Bounds on the charge gap of [6]radialene in the Hubbard model

The molecule is C₁₂H₁₂, with the SMILES C=C1C(=C)C(=C)C(=C)C(=C)C1=C. Its 12 carbons, numbered in that order, have one π orbital each, and the 12 bonds are 1–2–3–4, 5–6, 7–8, 9–10, 11–12, 2–11, 3–5, 5–7, 7–9 and 9–11. The Hamiltonian is H = −t Σ hᵢⱼ + U Σ nᵢ↑nᵢ↓, where hᵢⱼ = Σσ (c†ᵢσ cⱼσ + h.c.) hops along a bond. Here t = 1 and U = 3, so energies are in units of t.

E(N) is the lowest energy of this finite lattice model with N π electrons and any spin. We bound Δ = E(13) + E(11) − 2E(12), the model's ionization energy less its electron affinity.

Bounds are rounded outwards (lower ones down, upper ones up). Differences and percentages come from the printed numbers.

The Hückel levels are ±2.4142, ±1.6180 (twice), ±0.6180 (twice) and ±0.4142, so 12 free electrons close a shell below a gap of 0.8284. Atom by atom, the frontier orbitals are (0.38, 0.16, −0.16, −0.38, 0.16, 0.38, −0.16, −0.38, 0.16, 0.38, −0.16, −0.38) at −0.4142 and (0.38, −0.16, −0.16, 0.38, −0.16, 0.38, −0.16, 0.38, −0.16, 0.38, −0.16, 0.38) at 0.4142. The graph is bipartite, so particle–hole symmetry gives E(13) = E(11) + 3.

energy | N = 11 | N = 12 | N = 13 | second difference
free electrons | −14.1866 | −14.6008 | −14.1866 | 0.8284
least interaction energy | 0 | 0 | 3 | 3
best determinant found (upper bounds) | −7.541 | −6.839 | −4.541 | 1.596
Lanczos vector (upper bounds) | −8.767 | −8.015 | −5.767 | 1.496

The Lanczos vectors have spins 1/2, 0 and 1/2. To prove Δ > 0, lower bounds on E(11) and E(13) must add up to more than 2×(−8.015) = −16.030. For each N we minimize ⟨H⟩ over moments for which ⟨A†B⟩ is a positive semidefinite matrix and ⟨A†(Σnᵢ − N)⟩ = 0, averaging over the 12 permutations of the atoms that preserve H, and verify the dual solution in interval arithmetic. For N = 11 and 13 every multiplet has a member with total Sᶻ = ½, so that is fixed too. Rung 0 draws A and B from 1, cᵢσ, nᵢ, nᵢ↑nᵢ↓, cᵢ↑cᵢ↓ and the spins Sᵢ, and each later rung adds a family, all together with adjoints, spin-rotated images and i ↔ j.

rung | added | most moments | seconds | E(11) ≥ | E(12) ≥ | E(13) ≥ | Δ ≥ | Δ ≤
0 | – | 118 | 0.4 | −14.187 | −14.602 | −11.187 | −9.344 | 14.670
1 | nᵢ↓cᵢ↑ on the 12 atoms | 166 | 0.5 | −9.814 | −8.791 | −6.814 | −0.598 | 3.048
2 | Sᶻᵢcⱼ↑ + S⁻ᵢcⱼ↓ on the 12 bonds | 314 | 1.6 | −9.302 | −8.328 | −6.302 | 0.426 | 2.122
3 | Sᶻᵢcₖ↑ + S⁻ᵢcₖ↓ on the 18 pairs i, k two bonds apart | 686 | 8.2 | −9.163 | −8.164 | −6.163 | 0.704 | 1.794
4 | c†c and cc on all 66 pairs (the D, Q and G conditions) | 1957 | 186 | −9.077 | −8.142 | −6.077 | 0.876 | 1.750
5 | c†ⱼ↓cᵢ↑cᵢ↓ on the 12 bonds | 2227 | 198 | −9.041 | −8.130 | −6.041 | 0.948 | 1.726
6 | nᵢcⱼ↑ on the 12 bonds | 2570 | 213 | −9.004 | −8.111 | −6.004 | 1.022 | 1.688

Rung 2 is the first to prove Δ > 0. By the last, 12 electrons are favoured over both 11 and 13 for every chemical potential between −8.015 + 9.004 = 0.989 and −6.004 + 8.015 = 2.011. From rung 4 on, the interaction provably widens the free gap of 0.8284. The last brackets on the three energies are 0.237, 0.096 and 0.237 wide, which makes that on Δ 0.666 wide, or 45% of the trial states' |Δ|.

Rung 6 gives these bounds when it is told less about the sector.

rung 6 with | E(11) ≥ | E(12) ≥ | E(13) ≥ | Δ ≥ | Δ ≤
no condition on Sᶻ | −9.048 | −8.111 | −6.048 | 0.934 | 1.688
only ⟨Σnᵢ⟩ = N | −9.048 | −8.111 | −6.048 | 0.934 | 1.688

These are some of the last rung's uncertified moments, with the symmetry-averaged trial states' in brackets.

moment | N = 11 | N = 12 | N = 13
⟨n₁⟩ | 0.919 (0.909) | 1.000 (1.000) | 1.081 (1.091)
⟨n₂⟩ | 0.914 (0.924) | 1.000 (1.000) | 1.086 (1.076)
Σ⟨nᵢ↑nᵢ↓⟩ | 1.090 (1.201) | 1.446 (1.484) | 2.090 (2.201)

For other values of U rung 6 gives:

U | E(11) | E(12) | E(13) | Δ ≥ | trial Δ | Δ ≤
1 | [−11.960, −11.932] | [−11.899, −11.884] | [−10.960, −10.932] | 0.848 | 0.904 | 0.934
2 | [−10.265, −10.145] | [−9.765, −9.710] | [−8.265, −8.145] | 0.890 | 1.130 | 1.240
4 | [−8.047, −7.716] | [−6.839, −6.712] | [−4.047, −3.716] | 1.330 | 1.992 | 2.246
8 | [−5.895, −5.424] | [−3.987, −3.859] | [2.105, 2.576] | 3.928 | 4.870 | 5.126
16 | [−4.324, −3.936] | [−2.074, −2.011] | [11.676, 12.064] | 11.374 | 12.150 | 12.276